Exactly solvable pieces for the mixed-spin (1, 3/2) Heisenberg model on a bond-depleted simple cubic lattice, J = (1, 1/3, 1/4, 1)

Spins 1 (A sites) and 3/2 (B sites) sit on an infinite simple cubic lattice with 1/4 of its bonds removed. Its 3D cell has eight sites (A1 to A4, B1 to B4), and B3(1,0,0) is B3 shifted by (1,0,0) cells. Each cell's 18 bonds form four symmetry classes:
class 1, J₁ = 1: A1–B3(1,0,0), A2–B2, A3–B1(−1,0,0), A4–B4 (making dimers)
class 2, J₂ = 1/3: A1–B3, A1–B3(1,1,0), A2–B2(−1,0,0), A2–B2(0,1,0), A3–B1, A3–B1(−1,−1,0), A4–B4(1,0,0), A4–B4(0,−1,0) (making chains)
class 3, J₃ = 1/4: A1–B1, A2–B4, A3–B3, A4–B2 (making dimers)
class 4, J₄ = 1: A1–A2, A3–A4(−1,0,1) (making dimers)
H = Σ J Sᵢ·Sⱼ counts each bond once, with ħ = 1. Bound the ground-state energy per site, e.

Decimal bounds are rounded outwards (lower ones down, upper ones up). Gaps and percentages come from the printed numbers.

Let cₖ be the mean of ⟨S·S⟩ over class k. The classes have 1/2, 1, 1/2 and 1/4 bonds per site, so e = (1/2)c₁ + (1/3)c₂ + (1/8)c₃ + (1/4)c₄. An operator inequality on a small piece, averaged over its symmetry copies, constrains c₁, c₂, c₃ and c₄ in any state. Minimizing e under such constraints gives a lower bound. A piece's sites are numbered as listed, and a sum of spins shares its letter with its quantum number.

Single bonds allow −5/2 ≤ c₁, c₂, c₃ ≤ 3/2 for spins 1 and 3/2 and −2 ≤ c₄ ≤ 1 for spins 1 and 1, so e ≥ −139/48, with the optimum c = (−5/2, −5/2, −5/2, −2).

Stars.
(a) On the two-arm star {A1, A2, B3(1,0,0)}, K = S₂+S₃ and T = S₁+K give S₁·K = (1/2)T(T+1) − (1/2)K(K+1) − 1, with minimum −7/2 at (K, T) = (5/2, 3/2) (next −5/2 at (3/2, 1/2)). Its bonds 1–3 (class 1) and 1–2 (class 4) give c₁ + c₄ ≥ −7/2, which the last optimum's −9/2 violates.
(b) On the two-arm star {A1, B1, B3(1,0,0)}, K = S₂+S₃ and T = S₁+K give S₁·K = (1/2)T(T+1) − (1/2)K(K+1) − 1, with minimum −4 at (K, T) = (3, 2) (next −3 at (2, 1), then −2 at (1, 0)). Its bonds 1–3 (class 1) and 1–2 (class 3) give c₁ + c₃ ≥ −4, which the last optimum's −5 violates.
(c) On the three-arm star {A1, B3, B3(1,0,0), B3(1,1,0)}, K = S₂+S₃+S₄ and T = S₁+K give S₁·K = (1/2)T(T+1) − (1/2)K(K+1) − 1, with minimum −11/2 at (K, T) = (9/2, 7/2) (next −9/2 at (7/2, 5/2), then −7/2 at (5/2, 3/2)). Its bonds 1–3 (class 1) and 1–2, 1–4 (class 2) give c₁ + 2c₂ ≥ −11/2, which the last optimum's −15/2 violates.
(d) On the three-arm star {A1, A2, B1, B3(1,0,0)}, K = S₂+S₃+S₄ and T = S₁+K give S₁·K = (1/2)T(T+1) − (1/2)K(K+1) − 1, with minimum −5 at (K, T) = (4, 3) (next −4 at (3, 2), then −3 at (2, 1)). Its bonds 1–4 (class 1), 1–3 (class 3) and 1–2 (class 4) give c₁ + c₃ + c₄ ≥ −5, which the last optimum's −7 violates.
By (a), (b), (c) and (d), e = (5/24)(c₁ + c₄) + (1/12)(c₁ + c₃) + (1/6)(c₁ + 2c₂) + (1/24)(c₁ + c₃ + c₄) ≥ −35/48 − 1/3 − 11/12 − 5/24 = −35/16, now at c = (−5/2, −3/2, −3/2, −1).

Complete multipartite pieces.
(e) On the square {A1, A3, B1, B3} (opposite corners first), K = S₁+S₂, L = S₃+S₄ and T = K+L give K·L = (1/2)T(T+1) − (1/2)L(L+1) − (1/2)K(K+1), with minimum −8 at (K, L, T) = (2, 3, 1) (next −6 at (2, 2, 0) and (2, 3, 2)). Its bonds 1–4, 2–3 (class 2) and 1–3, 2–4 (class 3) give 2c₂ + 2c₃ ≥ −8, which the last optimum's −6 satisfies.
They gain nothing, as c = (−5/2, −3/2, −3/2, −1) still satisfies both inequalities kept for these pieces. The other is 2c₁ + 2c₃ ≥ −8, from equal weights on the square {A1, A3(1,0,0), B1, B3(1,0,0)} (opposite corners first).

Trial states give upper bounds.
Put A2, A4, B1 and B3 down and A1, A3, B2 and B4 up in every cell. Then 4 of 4, 8 of 8, 4 of 4 and 2 of 2 bonds are antiparallel, so c = (−3/2, −3/2, −3/2, −1) and e ≤ −27/16 = −1.6875.
On each antiparallel bond of class 1 or 4, with i up and j down, now apply exp(−2iθ SˣᵢSʸⱼ), and write s = sin θ, u = cos θ. These gates commute, and a partner of spin S shortens a site's mean spin by u^(2S). Summing 2S over a site's partners gives m = 5 (A1, A2, A3, A4) and 2 (B1, B2, B3, B4). With g = uᵐ⁻¹, a gated bond's ⟨S·S⟩ is multiplied by gᵢgⱼ + s(gᵢ + gⱼ), and any other's by u^(2S) for each partner that its ends don't share:
  c₁ = −(3/2)u⁵ − (3/2)su − (3/2)su⁴
  c₂ = −(3/2)u⁷
  c₃ = −(3/2)u⁷
  c₄ = −u⁸ − 2su⁴
At s = 0.18, c ≈ (−1.8998, −1.3367, −1.3367, −1.2136) and e ≤ −1.8659.

Each row keeps the pieces above it, except in the last column. Gaps run from the exact fractions above to the −1.8659 of the gated state, relative to its magnitude.
pieces added | inequalities kept for these pieces (the strongest for each left side) | e ≥ | gap | e ≥ from these and single bonds
single bonds | 8 | −2.8959 | 55% | −2.8959
stars | 19 | −2.1875 | 17% | −2.1875
complete multipartite pieces | 2 | −2.1875 | 17% | −2.7709
The last column also rests on:
  for complete multipartite pieces, e = (1/2)c₁ + (5/24)c₂ + (1/4)c₄ + (1/16)(2c₂ + 2c₃) ≥ −5/4 − 25/48 − 1/2 − 1/2 = −133/48
Of the inequalities kept in all rows together, 15 aren't printed above, as no bound in the table needs them.

So −2.1875 ≤ e ≤ −1.8659. The gated state leaves slack 0.3866 in (a), 0.7635 in (b), 0.9268 in (c) and 0.5499 in (d). Multiplied by 5/24, 1/12, 1/6 and 1/24, that is 25%, 20%, 48% and 7% of the gap of 0.3216. With e ≤ −1.8659, single bonds and the lettered inequalities force c₁ ≤ −0.740; −2.380 ≤ c₂ ≤ −0.535; −2.425 ≤ c₃ ≤ 1.073; c₄ ≤ 0.287.

Varying J₃ alone also uses:
  c₁ + 2c₂ + c₃ ≥ −7, from equal weights on the four-arm star {A1, B1, B3, B3(1,0,0), B3(1,1,0)}
The bound is then a broken line:
J₃ | optimal c | e ≥
0 to 1 | (−5/2, −3/2, −3/2, −1) | −2 − (3/4)J₃
1 to 2 | (−3/2, −3/2, −5/2, −1) | −3/2 − (5/4)J₃